Cutting a 12-site piece of the triangular lattice into fragments: lower bounds in the Hubbard model

The sites, with one orbital each, lie on a triangular grid:

     1
   2   3   4       5
 6   7       8   9  10
          11  12

The 17 nearest-neighbour bonds are 1–2–3–4, 6–7, 8–9–10, 11–12, 1–3, 2–6, 2–7, 3–7, 4–8, 5–9, 5–10, 8–11, 8–12 and 9–12. The Hamiltonian is H = −t Σ hᵢⱼ + U Σ nᵢ↑nᵢ↓, where hᵢⱼ = Σσ (c†ᵢσ cⱼσ + h.c.) hops along a bond. Here t = −1 and U = 2, so energies are in units of |t|.

We bound E₀, the lowest energy of this finite lattice model with 11 electrons, using interacting pieces of at most five sites.

Bounds are rounded outwards (lower ones down, upper ones up, after a tiny safety margin that can shift even round values), unless marked “about”. Gaps and percentages come from the printed numbers.

From above, the best determinant found gives −10.790 and a Lanczos vector of spin 1/2 over 731,808 determinants gives E₀ ≤ −11.397, with a hopping energy of −14.9. For a lower bound, put xᵢ = nᵢ − 1 and qᵢ = xᵢ²/2. Since Σxᵢ = −1, the on-site terms equal 2Σqᵢ − 1, and any multiple μ(Σxᵢ + 1) can be subtracted. If H is cut into pieces, E₀ is at least the sum of their lowest eigenvalues, each taken over all electron numbers N and spins S (Anderson's bound).

Start with the bonds. Each term is shared equally among those of the 17 pieces that contain it. Here μ = −2.4, which leaves a constant of 1.4. Like pieces share a row.

piece | how many | N, S | energy ≥
h₁₂ + q₁ + 0.5q₂ + 1.2x₁ + 0.6x₂ | 8 | 2, 0 | −1.7206
h₂₃ + 0.5(q₂ + q₃) + 0.6(x₂ + x₃) | 2 | 2, 0 | −1.7656
h₂₇ + 0.5q₂ + (2/3)q₇ + 0.6x₂ + 0.8x₇ | 4 | 2, 0 | −1.7369
h₅,₁₀ + q₅ + q₁₀ + 1.2(x₅ + x₁₀) | 1 | 1, 1/2 | −1.7001
h₆₇ + q₆ + (2/3)q₇ + 1.2x₆ + 0.8x₇ | 2 | 2, 0 | −1.6522

So E₀ ≥ 1.4 − 8×1.7206 − 2×1.7656 − 4×1.7369 − 1.7001 − 2×1.6522 = −27.8481. The pieces' ground states disagree: ⟨q₅⟩ is 0.220 in {5, 9} but 0.250 in {5, 10} (the symmetry-averaged trial state has 0.180). Moving a little of a term to the piece where it contributes the higher energy raises the sum.

The next table tunes the shares, then adds a free-electron piece that spans the whole graph (its minimum is −Σ|one-electron levels|), and then lets overlapping pieces trade terms Sᵢ·Sⱼ, xᵢxⱼ and longer hops that cancel in the sum. Each entry has its own tuned μ. A piece that lies inside a larger one is dropped.

pieces | how many | sites in each | equal | tuned | free piece | trades | gap/hopping energy | seconds
bonds | 17 | 2 | −27.85 | −27.35 | −14.61 | −14.61 | 22% | 2.2
stars (a site and its neighbours) | 5 | 3–5 | −13.44 | −12.31 | −12.19 | −11.95 | 3.7% | 3.5
connected triples | 24 | 3 | −19.09 | −14.31 | −13.00 | −12.90 | 10% | 4.7
connected sets of four | 30 | 4 | −17.82 | −12.61 | −12.42 | −12.19 | 5.3% | 14

For the stars, the three steps remove 55%, 6% and 12% of the equal shares' gap. Without the free piece, the tuned bonds do worse than simply dropping U, which gives about −15.82.

Here is a whole certificate on the stars, with the shares from the column “free piece” rounded. Here μ = −0.72, which leaves a constant of −0.28. A piece's slack is its mean in the trial state less its bound.

piece | copies | N, S | energy ≥ | slack
0.06h₁₂ + 0.1h₁₃ + 0.05h₂₃ + 0.02h₂₇ + 0.07(h₃₄ + h₃₇) + 0.17q₁ + 0.05q₂ + 0.31q₃ + 0.09q₄ + 0.07q₇ + 0.07x₁ + 0.04(x₂ + x₄) + 0.09x₃ | 1 | 4, 0 | −0.249 | 0.036
0.85h₁₂ + 0.65h₁₃ + 0.7h₂₃ + 0.87h₂₆ + 0.79(h₂₇ + h₆₇) + 0.61h₃₇ + 1.83q₁ + 1.95q₂ + 1.39q₃ + 2q₆ + 1.93q₇ + 0.55x₁ + 0.48x₂ + 0.26x₃ + 0.59x₆ + 0.57x₇ | 1 | 4, 0 | −3.161 | 0.115
0.36h₃₄ + 0.34h₄₈ + 0.3q₃ + 1.8q₄ + 0.27q₈ + 0.1x₃ + 0.55x₄ + 0.04x₈ | 1 | 2, 0 | −0.606 | 0.152
0.2h₄₈ + 0.61h₈₉ + 0.72(h₈,₁₁ + h₈,₁₂) + 0.67h₉,₁₂ + 0.79h₁₁,₁₂ + 0.11q₄ + 1.73q₈ + 1.07q₉ + 2q₁₁ + 1.98q₁₂ − 0.09x₄ + 0.42x₈ − 0.04x₉ + 0.64x₁₁ + 0.52x₁₂ | 1 | 6, 0 | −2.081 | 0.207
0.84(h₅₉ + h₉,₁₀) + 0.91h₅,₁₀ + 0.05h₈₉ + 0.03h₈,₁₂ + 0.06h₉,₁₂ + 2(q₅ + q₁₀) + 0.93q₉ + 0.02q₁₂ + 0.63(x₅ + x₁₀) + 0.03(x₈ + x₁₂) + 0.64x₉ | 1 | 4, 0 | −1.773 | 0.076
0.09(h₁₂ + h₅,₁₀) + 0.25(h₁₃ + h₂₃ + h₈,₁₂) + 0.13h₂₆ + 0.19h₂₇ + 0.57h₃₄ + 0.32h₃₇ + 0.46h₄₈ + 0.16(h₅₉ + h₉,₁₀) + 0.21(h₆₇ + h₁₁,₁₂) + 0.34h₈₉ + 0.28h₈,₁₁ + 0.27h₉,₁₂ + 0.1x₁ + 0.2x₂ + 0.27x₃ + 0.22x₄ + 0.09(x₅ + x₁₀) + 0.13x₆ + 0.15x₇ + 0.23x₈ + 0.12x₉ + 0.08x₁₁ + 0.17x₁₂ | 1 | free | −4.055 | 0.222

So E₀ ≥ −0.28 − 0.249 − 3.161 − 0.606 − 2.081 − 1.773 − 4.055 = −12.205. The slacks add up to 0.808, which is this certificate's gap, and 27% of that lies in the free piece. The best entry in the table of all the cuts gives −11.95 ≤ E₀ ≤ −11.397.